Bounds on the magnetization curve of the spin-1 Heisenberg antiferromagnet on the staggered dimer square lattice, J = (2/3, 3/4, 1)

Spins 1 sit on the infinite staggered dimer square lattice. Its 2D cell has two sites (A1, A2), and A2(−1,1) is A2 shifted by (−1,1) cells. Each cell's four bonds form three symmetry classes:
class 1, J₁ = 2/3: A1–A2 (making dimers)
class 2, J₂ = 3/4: A1–A2(−1,1) (making dimers)
class 3, J₃ = 1: A1–A2(−1,0), A1–A2(0,1) (making chains)
H = Σ J Sᵢ·Sⱼ − h Σ Sᶻᵢ counts each bond once, with ħ = 1. Bound the ground-state energy per site e at every h ≥ 0, and the field h* at which all spins become polarized.

Decimal bounds and ranges are rounded outwards (lower ends down, upper ends up). Gaps and the trial energy's size come from the rounded bounds.

Let c₁, c₂, c₃ be the mean of ⟨S·S⟩ over each class, and m that of ⟨Sᶻ⟩. Then e = (1/3)c₁ + (3/8)c₂ + c₃ − hm. A piece with total spin T has Tᶻ ≤ T, so any rising line under its levels, plotted against T, is an operator inequality in Tᶻ. Averaged over the piece's symmetry copies, it holds for these means in any state. S₁, S₂, … are a piece's spins as listed, and a sum of spins shares its letter with its quantum number.

The bond A1–A2 has levels −2, −1, 1 at T = 0, 1, 2, so c₁ ≥ max[−2, 2m − 2, 4m − 3].
The bond A1–A2(−1,1) likewise gives c₂ ≥ max[−2, 2m − 2, 4m − 3].
The bond A1–A2(−1,0) likewise gives c₃ ≥ max[−2, 2m − 2, 4m − 3].
(a) On the square {A1, A1(1,0), A2, A2(0,1)} (opposite corners first), K = S₁+S₂, L = S₃+S₄ and T = K+L give K·L = (1/2)T(T+1) − (1/2)L(L+1) − (1/2)K(K+1). Its lowest level for each T is −6, −5, −3, 0, 4 at T = 0, 1, 2, 3, 4, and Tᶻ averages to 4m. So
  c₁ + c₂ + 2c₃ ≥ max[−6, 4m − 6, 8m − 7, 12m − 9, 16m − 12].
(b) On the four-arm star {A1, A2, A2(−1,0), A2(0,1), A2(−1,1)}, K = S₂+S₃+S₄+S₅ and T = S₁+K give S₁·K = (1/2)T(T+1) − (1/2)K(K+1) − 1. Its lowest level for each T is −2, −3, −4, −5, −1, 4 at T = 0, 1, 2, 3, 4, 5, and Tᶻ averages to 5m. So
  c₁ + c₂ + 2c₃ ≥ max[−5, 20m − 17, 25m − 21].

Minimizing e under these, with c₁ ≤ 1, c₂ ≤ 1, c₃ ≤ 1 and |m| ≤ 1, gives a broken line:
h | optimal c₁, c₂, c₃ | optimal m | e ≥
0 to 3/4 | 1, −2, −2 | 0 | −29/12
3/4 to 41/12 | −1/2, −3/2, −3/2 | 1/4 | −107/48 − (1/4)h
41/12 to 11/2 | 0, −1, −1 | 1/2 | −11/8 − (1/2)h
11/2 to 41/6 | 0, 0, 0 | 3/4 | −(3/4)h
above 41/6 | 1, 1, 1 | 1 | 41/24 − h
As e is concave in h, and its slope is at least −1, only the corners need proof, each by a positive combination of the inequalities:
  h = 0: e = (1/24)c₂ + (1/3)c₃ + (1/3)(c₁ + c₂ + 2c₃) ≥ −1/12 − 2/3 − 5/3 = −29/12
  h = 3/4: e = (1/24)(c₂ − 2m) + (1/3)(c₃ − 2m) + (1/3)(c₁ + c₂ + 2c₃) ≥ −1/12 − 2/3 − 5/3 = −29/12
  h = 41/12: e = (1/24)(c₂ − 2m) + (1/3)(c₃ − 2m) + (1/3)(c₁ + c₂ + 2c₃ − 8m) ≥ −1/12 − 2/3 − 7/3 = −37/12
  h = 11/2: e = (1/24)(c₂ − 4m) + (1/3)(c₃ − 4m) + (1/3)(c₁ + c₂ + 2c₃ − 12m) ≥ −1/8 − 1 − 3 = −33/8
  h = 41/6: e = (1/3)(c₁ − 4m) + (3/8)(c₂ − 4m) + (c₃ − 4m) ≥ −1 − 9/8 − 3 = −41/8

Trial states give upper bounds. In the cone state the spins have azimuth 0° at A1, 180° at A2 in every cell, and one polar angle θ. So e ≤ −(41/24) sin²θ + (41/24) cos²θ − h cos θ, which is least at cos θ = (6/41)h, up to 1.
State 1 has A1 down and the rest up: c₁ = −1, c₂ = −1, c₃ = −1 and m = 0, so e ≤ −41/24.
State 2 has all spins up: c₁ = 1, c₂ = 1, c₃ = 1 and m = 1, so e ≤ 41/24 − h.

The pieces are added one at a time below. Gaps are relative to 1.708, the size of the trial energy at h = 0. The last column is what the inequalities allow once e is at most the trial energy, before that is rounded.
h | e ≥ from bonds | with (a) | with (b) | e ≤ | gap | m over its saturated value
0 | −3.417 | −2.750 | −2.417 | −1.708 (state 1) | 42% | ≤ 0.41
1 | −3.417 | −2.750 | −2.480 | −1.781 (cone) | 41% | ≤ 0.53
2 | −3.417 | −2.750 | −2.730 | −2.001 (cone) | 43% | ≤ 0.61
3 | −3.417 | −2.980 | −2.980 | −2.366 (cone) | 36% | ≤ 0.71
4 | −3.709 | −3.375 | −3.375 | −2.879 (cone) | 29% | 0.14 to 0.80
5 | −4.209 | −3.875 | −3.875 | −3.537 (cone) | 20% | 0.28 to 0.87
6 | −4.709 | −4.500 | −4.500 | −4.342 (cone) | 9.3% | 0.48 to 0.94

Above h = 41/6 the lower bound equals the polarized state's energy, so h* ≤ 41/6 < 6.834. The cone is lower than that state up to h = 41/6. So h* = 41/6 exactly.